The Neumann gap of a polyomino of 18 squares

· · A · · · ·
· · B C D E ·
· · F G H I J
K L M N O · ·
P Q · · · · ·
· R · · · · ·

With ∂ψ/∂n = 0 on the boundary of these 18 unit squares, the continuum −∇² has λ₁ = 0. Bound λ₂. Where is its eigenfunction steepest?

Bounds are rounded outwards (lower ones down, upper ones up). Widths come from the printed bounds.

Let m be the mean of ψ on a square. Over adjacent pairs, Σ(m − m′)² ≤ ∫|∇ψ|², and the variance within the squares is at most ∫|∇ψ|²/π². Adding the variances between and within them gives 1/λ₂ ≤ 1/a + 1/π², where a is the gap of the squares' graph Laplacian.

Dropping CG, DH, EI, MN, NO and PQ leaves a tree. Join every pair of squares by its path. By Cauchy–Schwarz, 18/a is at most the largest total length of the paths through one link.

link | smaller side | sizes | each side's summed distances to it | total length
FM | KLMPQR | 6, 12 | 11, 27 | 6×12 + 12×11 + 6×27 = 366
FG | GHIJNO | 6, 12 | 9, 29 | 6×12 + 12×9 + 6×29 = 354
LM | KLPQR | 5, 13 | 6, 39 | 5×13 + 13×6 + 5×39 = 338
BF | ABCDE | 5, 13 | 7, 32 | 5×13 + 13×7 + 5×32 = 316
GH | HIJO | 4, 14 | 4, 42 | 4×14 + 14×4 + 4×42 = 280
BC | CDE | 3, 15 | 3, 46 | 3×15 + 15×3 + 3×46 = 228
CD | DE | 2, 16 | 1, 61 | 2×16 + 16×1 + 2×61 = 170
HI | IJ | 2, 16 | 1, 57 | 2×16 + 16×1 + 2×57 = 162
KL | KP | 2, 16 | 1, 55 | 2×16 + 16×1 + 2×55 = 158
LQ | QR | 2, 16 | 1, 55 | 2×16 + 16×1 + 2×55 = 158
DE | E | 1, 17 | 0, 77 | 17 + 77 = 94
IJ | J | 1, 17 | 0, 73 | 17 + 73 = 90
KP | P | 1, 17 | 0, 71 | 17 + 71 = 88
QR | R | 1, 17 | 0, 71 | 17 + 71 = 88
HO | O | 1, 17 | 0, 59 | 17 + 59 = 76
AB | A | 1, 17 | 0, 51 | 17 + 51 = 68
GN | N | 1, 17 | 0, 49 | 17 + 49 = 66

So a ≥ 3/61 and λ₂ ≥ 0.0489. The full Laplacian has the diagonal (1, 3, 3, 3, 2, 3, 4, 4, 3, 1, 2, 3, 3, 3, 2, 2, 3, 1). With 0.123 taken off it, the pivots are 0.877, 1.74, 2.30, 2.44, 1.47, 2.12, 2.54, 2.67, 1.48, 0.202, 1.88, 2.34, 1.57, 0.495, −9.46, 1.21, 1.14, 0.0011. Only O's is negative, so a > 0.123 and λ₂ ≥ 0.121. From above, try a bilinear ψ with these corner values:

  ·   ·  −7  −6   ·   ·   ·   ·
  ·   ·  −6  −6  −8 −10 −11   ·
  ·   ·  −3  −4  −7 −10 −12 −13
 17  15   5  −1  −6  −9 −12 −13
 18  16  11   0  −5  −7   ·   ·
 18  18  19   ·   ·   ·   ·   ·
  ·  20  20   ·   ·   ·   ·   ·

Summed from A to R, ∫|∇ψ|² = (4 + 40 + 52 + 40 + 16 + 280 + 124 + 60 + 40 + 6 + 30 + 436 + 532 + 156 + 52 + 16 + 210 + 16)/6 = 1055/3, ∫ψ² = (1408 + 832 + 1432 + 2776 + 4168 + 154 + 790 + 2334 + 4180 + 5628 + 9816 + 5182 + 766 + 402 + 1666 + 11032 + 9312 + 13348)/36 = 37613/18 and ∫ψ = 7/4. Without its mean, ψ gives λ₂ ≤ 0.169. On triangles of diameter h, Crouzeix–Raviart elements with Liu's correction, and conforming linear ones, give these lower and upper bounds:

h | edges | lower | upper | width/upper | time
1 | 121 | 0.135 | 0.171 | 21% | 7 ms
1/2 | 458 | 0.145 | 0.160 | 9.4% | 10 ms
1/4 | 1780 | 0.1492 | 0.1548 | 3.6% | 40 ms
1/8 | 7016 | 0.1508 | 0.1531 | 1.5% | 0.3 s (also bounding λ₃ to λ₆)

As the last mesh also gives λ₃ ≥ 0.440, the level is simple. An accurate trial state spends these percentages of its kinetic energy in each square, uncertified:

 ·  · <1  ·  ·  ·  ·
 ·  ·  2  2  2 <1  ·
 ·  · 12  5  3  2 <1
 2 23 27  7  2  ·  ·
 1  9  ·  ·  ·  ·  ·
 ·  1  ·  ·  ·  ·  ·

F, L and M take 62% of it, on 17% of the area.